The order of the low levels of H₅³⁺ (fan of three triangles, R = 2 bohr)

Two electrons move in the continuum around fixed nuclei: H(2), H(3), H(4) and H(5) follow each other at steps of 60° on a circle of radius R about H(1), where R = 2. In atomic units Ĥ = h₁ + h₂ + 1/r₁₂, with h = −∇²/2 − 1/r_H(1) − 1/r_H(2) − 1/r_H(3) − 1/r_H(4) − 1/r_H(5). Energies omit the nuclear repulsion, 7·1/2 + 2·1/3.464 + 1/4 ≈ 4.327. The point group is C2v, with H(1) at (0, 0, −0.69), H(2) at (0, 2.00, −0.69) and H(3) at (0, 1.00, 1.04) and the others placed by symmetry. Levels are numbered 1¹A₁, 2¹A₁, … in each sector. How much of their order can be proved?

Bounds are rounded outwards (lower ones down, upper ones up). Gaps come from the printed numbers.

The states of h below −0.59 are counted by the eigenvalues above 1 of its Birman–Schwinger kernel. Expanding that in 1425 Sturmians, with a bound on the rest, shows that eigenvalue number 29 is at most 0.973, so there are only 28: 12×a₁ + 7×b₂ + 6×b₁ + 3×a₂. Gaussian orbitals |i⟩ approximate those, and 3×a₁ + b₂ + a₂ + b₁ more allow for correlation. Bounds on their residuals prove h ≥ Σ eᵢ|i⟩⟨i| − 0.59(1 − P), where P projects on all 34. These are the main ones used below, with their radius about the centre of charge, their mean inverse distance from each kind of centre (which shows where they sit) and their e:

orbital | √⟨r²⟩ | ⟨1/r_H(1)⟩ | ⟨1/r_H(2)⟩ | ⟨1/r_H(3)⟩ | e
1a₁ | 1.46 | 0.92 | 0.50 | 0.70 | −2.6395
1b₂ | 2.02 | 0.54 | 0.63 | 0.62 | −2.1237
2a₁ | 1.87 | 0.76 | 0.45 | 0.69 | −1.9738
3a₁ | 2.41 | 0.68 | 0.67 | 0.43 | −1.6323
1b₁ | 2.2 | 0.54 | 0.39 | 0.47 | −1.5562
2b₂ | 2.4 | 0.46 | 0.54 | 0.67 | −1.5298
4a₁ | 2.9 | 0.45 | 0.36 | 0.39 | −1.2312

Without repulsion a configuration has its bare energy, the sum of its e. A state with an electron outside P is only known to lie above −2.6395 − 0.59 = −3.2295, a ceiling on every bound from these orbitals. Bazley's projection restores part of the repulsion: by Cauchy–Schwarz, 1/r₁₂ is at least the operator that is (Q r₁₂ Q)⁻¹ on a set Q of configurations and 0 elsewhere, so that replacement lowers every level. Here Q holds all 1156 products, and the true Ĥ in the same space gives upper bounds (38 s). Each gap is relative to the level's distance below the one-electron ion at −2.638.

level | leading configuration (uncertified) | its bare energy | lower | upper | gap
1¹A₁ | (1a₁)² 94% | −2.6395 − 2.6395 = −5.2790 | −4.692 | −4.664 | 1.4%
1³B₂ | 1a₁ 1b₂ 98% | −2.6395 − 2.1237 = −4.7632 | −4.366 | −4.356 | 0.58%
1¹B₂ | 1a₁ 1b₂ 93% | −2.6395 − 2.1237 = −4.7632 | −4.192 | −4.155 | 2.4%
1³A₁ | 1a₁ 2a₁ 98% | −2.6395 − 1.9738 = −4.6133 | −4.188 | −4.175 | 0.85%
2¹A₁ | 1a₁ 2a₁ 86% | −2.6395 − 1.9738 = −4.6133 | −4.030 | −3.991 | 2.9%
2³A₁ | 1a₁ 3a₁ 97% | −2.6395 − 1.6323 = −4.2718 | −3.876 | −3.856 | 1.6%
3¹A₁ | (1b₂)² 47% | −2.1237 − 2.1237 = −4.2474 | −3.873 | −3.845 | 2.3%
2¹B₂ | 1a₁ 2b₂ 57% | −2.6395 − 1.5298 = −4.1693 | −3.806 | −3.791 | 1.3%
1³B₁ | 1a₁ 1b₁ 97% | −2.6395 − 1.5562 = −4.1957 | −3.790 | −3.775 | 1.3%
2³B₂ | 1a₁ 2b₂ 93% | −2.6395 − 1.5298 = −4.1693 | −3.768 | −3.745 | 2.1%
1¹B₁ | 1a₁ 1b₁ 92% | −2.6395 − 1.5562 = −4.1957 | −3.723 | −3.691 | 3.0%
4¹A₁ | 1a₁ 3a₁ 47% | −2.6395 − 1.6323 = −4.2718 | −3.697 | −3.643 | 5.4%
3³B₂ | 1b₂ 2a₁ 93% | −2.1237 − 1.9738 = −4.0975 | −3.687 | −3.672 | 1.5%
3¹B₂ | 1b₂ 2a₁ 52% | −2.1237 − 1.9738 = −4.0975 | −3.554 | −3.499 | 6.4%
3³A₁ | 1a₁ 4a₁ 95% | −2.6395 − 1.2312 = −3.8707 | −3.529 | −3.518 | 1.3%
5¹A₁ | 1a₁ 4a₁ 60% | −2.6395 − 1.2312 = −3.8707 | −3.526 | −3.496 | 3.5%

The same calculation puts every other level at −3.463 or above, so exactly 9·1 + 7·3 = 30 states lie lower, counting each level's spin and spatial degeneracy. The proved order is 1¹A₁ < 1³B₂ < {1¹B₂, 1³A₁} < 2¹A₁ < {2³A₁, 3¹A₁} < 2¹B₂ < 1³B₁ < 2³B₂ < {1¹B₁, 4¹A₁, 3³B₂} < {3¹B₂, 3³A₁, 5¹A₁}, with chains of overlapping enclosures in braces. Within braces, 1¹B₁ lies below 3³B₂. Repulsion puts 2³B₂ below 1¹B₁, although 1a₁ 2b₂ starts 0.0264 above 1a₁ 1b₁.

Separate Temple–Lehmann bounds with correlated Gaussians narrow 1¹A₁ to [−4.6688917, −4.6688431], 1³B₂ to [−4.3577563, −4.3577088] and 1³A₁ to [−4.177001, −4.176816].

Where one configuration makes up at least half of both a triplet and a singlet of the same symmetry, the best of these enclosures test Hund's rule. The means are those of the pure configuration in each spin:

configuration | levels | ⟨r₁₂⟩ | ⟨1/r₁₂⟩ | singlet − triplet | lower level
1a₁ 1b₂ | 1³B₂, 1¹B₂ | 2.70, 1.90 | 0.422, 0.677 | [0.1657088, 0.2027563] | triplet
1a₁ 2a₁ | 1³A₁, 2¹A₁ | 2.51, 1.85 | 0.454, 0.718 | [0.146816, 0.186001] | triplet
1a₁ 1b₁ | 1³B₁, 1¹B₁ | 2.62, 2.26 | 0.441, 0.564 | [0.052, 0.099] | triplet
1a₁ 2b₂ | 2³B₂, 2¹B₂ | 2.61, 2.53 | 0.440, 0.536 | [−0.061, −0.023] | singlet
1b₂ 2a₁ | 3³B₂, 3¹B₂ | 2.61, 2.51 | 0.439, 0.537 | [0.118, 0.188] | triplet
1a₁ 4a₁ | 3³A₁, 5¹A₁ | 3.09, 3.03 | 0.375, 0.437 | [−0.008, 0.033] | undecided